Electrons at fillings 1/9, 2/7 and 1/2 of the n = 2 Landau level, with Yukawa repulsion

Spin-polarized electrons on the infinite plane are confined to the n = 2 Landau level, with ν particles per flux quantum. Lengths are in magnetic lengths ℓ, and energies in e²/ℓ. The pair potential is v(r) = exp(−1.5r)/r, with transform v̂(k) = 2π/√(k² + 2.25). The level's form factor is F = 1 − x + (1/8)x², with x = k². We bound ε, the least interaction energy per particle less the uniform mean field, in this projected model.

Bounds are rounded outwards: lower ones and their terms down, and upper ones (the trial states' energies) up. Gaps and percentages come from the printed numbers.

The guiding centres Rⱼ have a structure factor s = ⟨|Σⱼ exp(ik·Rⱼ)|²⟩/N ≥ 0, averaged over angles and without the mean density's peak. Write x = k² and [f] = ∫s f exp(−x/2) dx. A particle has on average aₘ = 2ν − 2(−1)ᵐ + [Lₘ] ≥ 0 partners of relative angular momentum m, with Laguerre's Lₘ(x). The statistics make aₘ = 0 for even m. With U = (1 − x + (1/8)x²)² v̂/(4π), ε = ε₀ + [U]/2, where ε₀ = −½∫U exp(−x/2) dx = −0.174203, rounded down. Since s ≥ 0, any W ≤ U has [W] ≤ [U]. A certificate is a W whose moment the constraints bound from below. Interval arithmetic proves each inequality for all x > 0.

Those are the pair constraints. For three-fermion operators O, ⟨O†O + OO†⟩ ≥ 0 gives matrix conditions on the same unknowns. T2 is for a pair with odd m and a hole with angular momentum j about it, up to some m + j. Its diagonal is aₘ/4 + [ψ] ≥ 1, where ψ = 2(i!/(i + l)!) xˡ Lᵢ⁽ˡ⁾(x)² exp(−x/2), i = min(m, j) and l = |m − j|. T1 is for three particles, up to some total angular momentum, and starts with 3a₁ + a₃ ≥ 16 − 16/(3ν).

ν = 1/9.
W = 0.08L₀ + 0.008L₁ + 0.045L₂ + 0.018L₃ + 0.06L₄ + 0.011L₅ = 0.222 − 0.447x + 0.569x²/2 − 0.368x³/6 + 0.115x⁴/24 − 0.011x⁵/120 ≤ U

x | 0.5 | 1.1 | 2 | 4.9 | 7 | 12.9
U | 0.0851 | 0.0007 | 0.0606 | 0.1510 | 0.0026 | 10.18
W | 0.0623 | −0.0002 | 0.0491 | 0.1501 | −0.0397 | 10.08

So [W] = 0.296 − 0.444ν + 0.008a₁ + 0.018a₃ + 0.011a₅, and ε ≥ −0.174203 + 0.123333 = −0.050870.

ν = 2/7. Use T2 for m = 3 and j = 2, with ψ = (2/3)x(3 − 3x + (1/2)x²)² exp(−x/2). The optimum with pair constraints alone violates it, with a₃/4 + [ψ] = 0.826.
W = 0.0701L₀ + 0.0367L₂ + 0.01575L₃ + 0.0582L₄ + 0.0082L₅ + 0.0122ψ = 0.18895 − 0.39445x + 0.51515x²/2 − 0.33055x³/6 + 0.0992x⁴/24 − 0.0082x⁵/120 + 0.0122ψ ≤ U

x | 0.5 | 1.3 | 2 | 3.3 | 6.5 | 10 | 15
U | 0.0851 | 0.0021 | 0.0606 | 0.1870 | 0.0081 | 1.750 | 24.02
W | 0.0579 | 0.0020 | 0.0595 | 0.1868 | 0.0073 | 1.700 | 23.99

So [W] = 0.2943 − 0.3779ν + 0.0127a₃ + 0.0082a₅ + 0.0122(a₃/4 + [ψ] − 1), and ε ≥ −0.17421 + 0.09316 = −0.08105.

ν = 1/2. Use T2 for m = 1 and j = 1, with ψ = 2(1 − x)² exp(−x/2). The optimum with pair constraints alone violates it, with a₁/4 + [ψ] = 0.822.
W = 0.0483L₀ + 0.0095L₁ + 0.0305L₂ + 0.0492L₄ + 0.0053L₅ + 0.038ψ = 0.1428 − 0.2938x + 0.3787x²/2 − 0.2498x³/6 + 0.0757x⁴/24 − 0.0053x⁵/120 + 0.038ψ ≤ U

x | 0.5 | 1 | 1.4 | 2 | 4 | 6.1 | 10 | 16
U | 0.08509 | 0.00433 | 0.00629 | 0.06063 | 0.2000 | 0.03484 | 1.750 | 33.82
W | 0.05303 | −0.00017 | 0.00628 | 0.05655 | 0.1875 | 0.03415 | 1.673 | 33.79

So [W] = 0.2644 − 0.2856ν + 0.0053a₅ + 0.038(a₁/4 + [ψ] − 1), and ε ≥ −0.17421 + 0.06080 = −0.11341.

Upper bounds come from Hartree–Fock states. Uniform occupation gives νε₀, and each density wave adds its direct energy less its exchange. Laughlin's 1/p state has aₘ = 0 for m < p, so its energy is at most the largest that the constraints then allow. Each crystal starts as named and is iterated towards self-consistency, which changes its pattern where marked.

State | ν = 1/9 | ν = 2/7 | ν = 1/2
uniform occupation | −0.01935 | −0.0497 | −0.0871
stripes | −0.03235 (period 6) | −0.0666 (period 6) | −0.1017 (period 6.2)
triangular Wigner crystal | −0.03648 | −0.0586 | −0.0937 (relaxed to another pattern)
triangular crystal of 2-particle bubbles | −0.03395 (relaxed to a honeycomb) | −0.0711 | −0.0955
Laughlin fluid | −0.03412 (1/9) | −0.0289 (1/3 with quasiholes) | –
triangular crystal of 3-particle bubbles | – | −0.0654 | −0.1000
triangular crystal of 4-particle bubbles | – | −0.0554 | −0.0994
domains of Laughlin's 1/3 and 2/3 | – | – | −0.0695

Optimized lower bounds follow, first from the pair constraints up to a given m, and last with one group of them left out.

Constraints | ν = 1/9 | ν = 2/7 | ν = 1/2 | Time
s ≥ 0 alone | −0.17421 | −0.1743 | −0.1743 | –
m ≤ 1 | −0.17421 | −0.1743 | −0.1743 | 0.1 s
m ≤ 3 | −0.17421 | −0.1743 | −0.1743 | 0.08 s
m ≤ 5 | −0.04921 | −0.0830 | −0.1168 | 0.05 s
m ≤ 7 | −0.03946 | −0.0804 | −0.1162 | 0.07 s
m ≤ 11 | −0.03706 | −0.0801 | −0.1160 | 0.08 s
m ≤ 15 | −0.03693 | −0.0800 | −0.1159 | 0.09 s
m ≤ 19 | −0.03693 | −0.0799 | −0.1159 | 0.1 s
pairs and T1 to 15 | −0.03693 | −0.0799 | −0.1089 | 0.2 s
pairs and T2 to 4 | −0.03693 | −0.0799 | −0.1132 | 0.1 s
pairs and T2 to 10 | −0.03693 | −0.0789 | −0.1096 | 0.4 s
pairs and T1 to 15 and T2 to 16 | −0.03693 | −0.0783 | −0.1075 | 1.1 s
m ≤ 19 without the statistics' zeros | −0.03693 | −0.0804 | −0.1166 | –
m ≤ 19 without aₘ ≥ 0 | −0.07098 | −0.0913 | −0.1162 | –

With gaps relative to the best trial state's gain over uniform occupation:
At ν = 1/9, −0.03693 ≤ ε ≤ −0.03648 (2.6%); T1 and T2 add nothing visible to the pair constraints.
At ν = 2/7, −0.0783 ≤ ε ≤ −0.0711 (34%); T1 and T2 close 18% of the gap that pairs leave.
At ν = 1/2, −0.1075 ≤ ε ≤ −0.1017 (40%); T1 and T2 close 59% of the gap that pairs leave.

The first amplitudes at the relaxations' optima are uncertified, and 0 means under 0.0005.

m | 1 | 3 | 5 | 7
pseudopotential Vₘ | 0.0249 | 0.0296 | 0.0195 | 0.00385
ν = 1/9: aₘ with pair constraints | 0 | 0 | 0 | 0
with T1 and T2 | 0 | 0 | 0 | 0
in the best trial state | 0 | 0.0006 | 0.01 | 0.06
ν = 2/7: aₘ with pair constraints | 0.77 | 0 | 0 | 1.27
with T1 and T2 | 0.87 | 0 | 0 | 2.30
in the best trial state | 1.01 | 0.14 | 0.59 | 1.18
ν = 1/2: aₘ with pair constraints | 2.11 | 0.88 | 0 | 5.42
with T1 and T2 | 1.85 | 1.33 | 0.85 | 3.33
in the best trial state | 1.96 | 1.29 | 1.61 | 1.96